Free energy of the spin-½ transverse-field Ising ferromagnet on the rutile net with two types of bond at T = 3

The infinite rutile net has sites A to F in each cell (x,y,z). With a bare letter meaning cell 0, the bonds of type 1 are the translates of A–D, A–D(0,0,−1), A–E, A–E(0,0,−1), B–F, B–F(0,0,−1), C–F and C–F(0,0,−1); those of type 2 are the translates of A–B(1,0,0), A–C(0,−1,0), D–F(1,−1,0) and E–F. Each site has Pauli matrices X, Y, Z, and H is the sum of −XᵢXⱼ over bonds of type 1, −(1/4) XᵢXⱼ over bonds of type 2 and −Zᵢ over sites. Bound f = −T ln tr e^(−H/T) per site.

Bounds are rounded outwards (lower ones down, upper ones up). Gaps and their scale Δ come from the printed numbers, and Δ is rounded up.

Cover the lattice with copies of a tile of N sites. The product of their Gibbs states gives Nf ≤ −T ln tr e^(−H_tile/T) + ⟨cut bonds⟩ (Gibbs–Bogoliubov). For a lower bound, put bonds related by H's symmetries in one class, and divide each coupling in the tile by the share of its class that the tiles keep. H is then the mean of that tiling's symmetric images, and as f is concave in H, Nf is at least the scaled tile's free energy.

The tile 1 = A, 2 = B, 3 = C, 4 = D, 5 = E, 6 = F has the trace e^(2.34) + e^(2.09) + e^(1.98) + e^(1.74) + e^(1.50) + … ≈ 109.2, and the cut bonds average zero, so f ≤ −2.3465. Scaling 1–4, 1–5, 2–6, 3–6 by 2 and 5–6 by 4 makes the trace e^(3.40) + e^(3.37) + e^(2.83) + e^(2.80) + e^(2.11) + … ≈ 203.7, so f ≥ −2.6584.

Now order the sites by z, then y, then x, then letter. Give each a shield, a few earlier sites, and let h be its bonds to earlier sites plus its field. By strong subadditivity, f is at least the mean over sites of ⟨h⟩ − T[S(site and shield) − S(shield)]. Each term alone is at least −T ln λmax(R), where R is e^(−h/T) traced over the site.
A has the earlier neighbours C(0,−1,0), E(0,0,−1), D(0,0,−1), and R has eigenvalues 2.119 (×4), 2.469 (×2), 2.712 (×2). Its shield then grows by F(1,−1,0).
B has the earlier neighbours A(−1,0,0), F(0,0,−1), and R has eigenvalues 2.176 (×2), 2.292 (×2). Its shield then grows by A, D(−1,0,0).
C has the earlier neighbour F(0,0,−1), and R = 2.226. Its shield then grows by B, D(0,1,−1), E(0,1,−1).
D has the earlier neighbours A, F(1,−1,0), and R has eigenvalues 2.176 (×2), 2.292 (×2). Its shield then grows by F(0,−1,0), C.
E has the earlier neighbour A, and R = 2.226. Its shield then grows by D, C, B.
F has the earlier neighbours E, C, B, and R has eigenvalues 2.119 (×4), 2.469 (×2), 2.712 (×2). Its shield then grows by D(−1,0,0).
So −(1/2) ln(2.712 × 2.292 × 2.226 × 2.292 × 2.226 × 2.712) gives f ≥ −2.63. The Markov entropy decomposition instead minimizes that mean over density matrices that agree wherever their images under H's symmetries overlap, with shields grown to k sites. Its gap to the best tiling's f ≤ −2.3465 is given relative to Δ = 0.394, the most that the best lower bound lets f lie below −T ln 2.
k | unknown averages | f ≥ | gap/Δ | time
1 | 56 | −2.5735 | 58% | 0.2 s
2 | 56 | −2.5121 | 42% | 0.2 s
3 | 149 | −2.4844 | 35% | 0.4 s
4 | 958 | −2.4734 | 32% | 4 s

These are some uncertified averages in the density matrices that attain those bounds.
average | k = 1 | k = 2 | k = 4
⟨XX⟩ on A, D | 0.431 | 0.370 | 0.343
⟨XX⟩ on A, B(1,0,0) | 0.427 | 0.369 | 0.175
⟨Z⟩ on A | 0.247 | 0.256 | 0.275
⟨Z⟩ on B | 0.276 | 0.292 | 0.295
⟨XX⟩ on C(0,−1,0), E(0,0,−1) | 0.923 | 0.587 | 0.103
⟨XX⟩ on E(0,0,−1), D(0,0,−1) | 0.923 | 0.228 | 0.200
⟨XX⟩ on A(−1,0,0), F(0,0,−1) | 0.939 | 0.935 | 0.391

With translations as the only lattice symmetry, k = 3 gives −2.5130. For comparison, the high-temperature series −T ln 2 − (19/16)T⁻¹ + (491/1536)T⁻³ is no bound. It is set beside the bounds on f here.
T | k = 3 ≥ | tiles ≤ | series
12 | −8.419 | −8.387 | −8.417
6 | −4.362 | −4.296 | −4.355
3 | −2.485 | −2.346 | −2.463
3/2 | −1.805 | −1.517 | −1.737
3/4 | −1.690 | −1.246 | −1.345